The minimal polynomial of four Pauli strings on four qubits

Each site has a spin ½ with Pauli matrices X, Y, Z, and a string is a product of these. Without writing a matrix, find the lowest eigenvalue E₀ of
  (a) H = 2X₁ − 2X₁Z₂ + 2Y₂Z₃ − X₂X₄
  (b) H = 3X₁ + X₁Z₂ − Y₂Z₃ − X₂X₄
  (c) H = −X₁ + 2X₁Z₂ − Y₂Z₃ − X₂X₄

(a) In H², only commuting pairs leave cross terms:
  2(2X₁)(−2X₁Z₂) = −8Z₂
  2(2X₁)(2Y₂Z₃) = 8X₁Y₂Z₃
  2(2X₁)(−X₂X₄) = −4X₁X₂X₄
Multiplying on,
  H² = 13 − 8Z₂ + 8X₁Y₂Z₃ − 4X₁X₂X₄
  H³ = 62X₁ − 42X₁Z₂ + 42Y₂Z₃ − 21X₂X₄
  H⁴ = 313 − 208Z₂ + 208X₁Y₂Z₃ − 104X₁X₂X₄

Try H⁴ = a + bH + cH² + dH³. Four of the coefficients require
  Z₂: −8c = −208
  constant: a + 13c = 313
  X₁: 2b + 62d = 0
  X₁Z₂: −2b − 42d = 0
The only solution is a = −25, b = 0, c = 26, d = 0, and it fits every string. No lower degree works, so the eigenvalues are exactly the roots of x⁴ − 26x² + 25 = (x − 5)(x − 1)(x + 1)(x + 5). The lowest root is −5.

Dividing out that root leaves q(x) = x³ − 5x² − x + 5, with q(E₀) = −240, and the projector on the lowest level is
  q(H)/q(E₀) = (1/4)[1 − X₁ + (2/3)X₁Z₂ − (2/3)Y₂Z₃ + (1/3)X₂X₄ − (2/3)Z₂ + (2/3)X₁Y₂Z₃ − (1/3)X₁X₂X₄].
Its trace is 16·(1/4) = 4, the number of ground states, and each coefficient in the bracket is that string's mean over them. As a check, ⟨H⟩ = 2·(−1) − 2·(2/3) + 2·(−2/3) − 1/3 = −5.

(b) The cross terms are
  2(3X₁)(X₁Z₂) = 6Z₂
  2(3X₁)(−Y₂Z₃) = −6X₁Y₂Z₃
  2(3X₁)(−X₂X₄) = −6X₁X₂X₄
Multiplying on,
  H² = 12 + 6Z₂ − 6X₁Y₂Z₃ − 6X₁X₂X₄
  H³ = 54X₁ + 30X₁Z₂ − 30Y₂Z₃ − 30X₂X₄
  H⁴ = 252 + 144Z₂ − 144X₁Y₂Z₃ − 144X₁X₂X₄

Try H⁴ = a + bH + cH² + dH³. Four of the coefficients require
  Z₂: 6c = 144
  constant: a + 12c = 252
  X₁: 3b + 54d = 0
  X₁Z₂: b + 30d = 0
The only solution is a = −36, b = 0, c = 24, d = 0, which fits every string and gives x⁴ − 24x² + 36 = (x² − 6x + 6)(x² + 6x + 6). The factor x² + 6x + 6 first vanishes at −3 − √3 ≈ −4.73 and x² − 6x + 6 first vanishes at 3 − √3 ≈ 1.27. The lowest root is −3 − √3 ≈ −4.7321.

Now q(x) = x³ + (−3 − √3)x² + (−12 + 6√3)x + 18 − 6√3, with q(E₀) = −72 − 72√3, and
  q(H)/q(E₀) = (1/4)[1 − X₁ − (√3/3)X₁Z₂ + (√3/3)Y₂Z₃ + (√3/3)X₂X₄ + (√3/3)Z₂ − (√3/3)X₁Y₂Z₃ − (√3/3)X₁X₂X₄].
Its trace is 16·(1/4) = 4. As a check, ⟨H⟩ = 3·(−1) − √3/3 − √3/3 − √3/3 = −3 − √3.

(c) The cross terms are
  2(−X₁)(2X₁Z₂) = −4Z₂
  2(−X₁)(−Y₂Z₃) = 2X₁Y₂Z₃
  2(−X₁)(−X₂X₄) = 2X₁X₂X₄
Multiplying on,
  H² = 7 − 4Z₂ + 2X₁Y₂Z₃ + 2X₁X₂X₄
  H³ = −19X₁ + 18X₁Z₂ − 9Y₂Z₃ − 9X₂X₄
  H⁴ = 73 − 56Z₂ + 28X₁Y₂Z₃ + 28X₁X₂X₄

Try H⁴ = a + bH + cH² + dH³. Four of the coefficients require
  Z₂: −4c = −56
  constant: a + 7c = 73
  X₁: −b − 19d = 0
  X₁Z₂: 2b + 18d = 0
The only solution is a = −25, b = 0, c = 14, d = 0, which fits every string and gives x⁴ − 14x² + 25 = (x² − 2x − 5)(x² + 2x − 5). The factor x² + 2x − 5 first vanishes at −1 − √6 ≈ −3.45 and x² − 2x − 5 first vanishes at 1 − √6 ≈ −1.45. The lowest root is −1 − √6 ≈ −3.4495.

Now q(x) = x³ + (−1 − √6)x² + (−7 + 2√6)x − 5 + 5√6, with q(E₀) = −48 − 8√6, and
  q(H)/q(E₀) = (1/4)[1 + X₁ − (√6/3)X₁Z₂ + (√6/6)Y₂Z₃ + (√6/6)X₂X₄ − (√6/3)Z₂ + (√6/6)X₁Y₂Z₃ + (√6/6)X₁X₂X₄].
Its trace is 16·(1/4) = 4. As a check, ⟨H⟩ = −1 + 2·(−√6/3) − √6/6 − √6/6 = −1 − √6.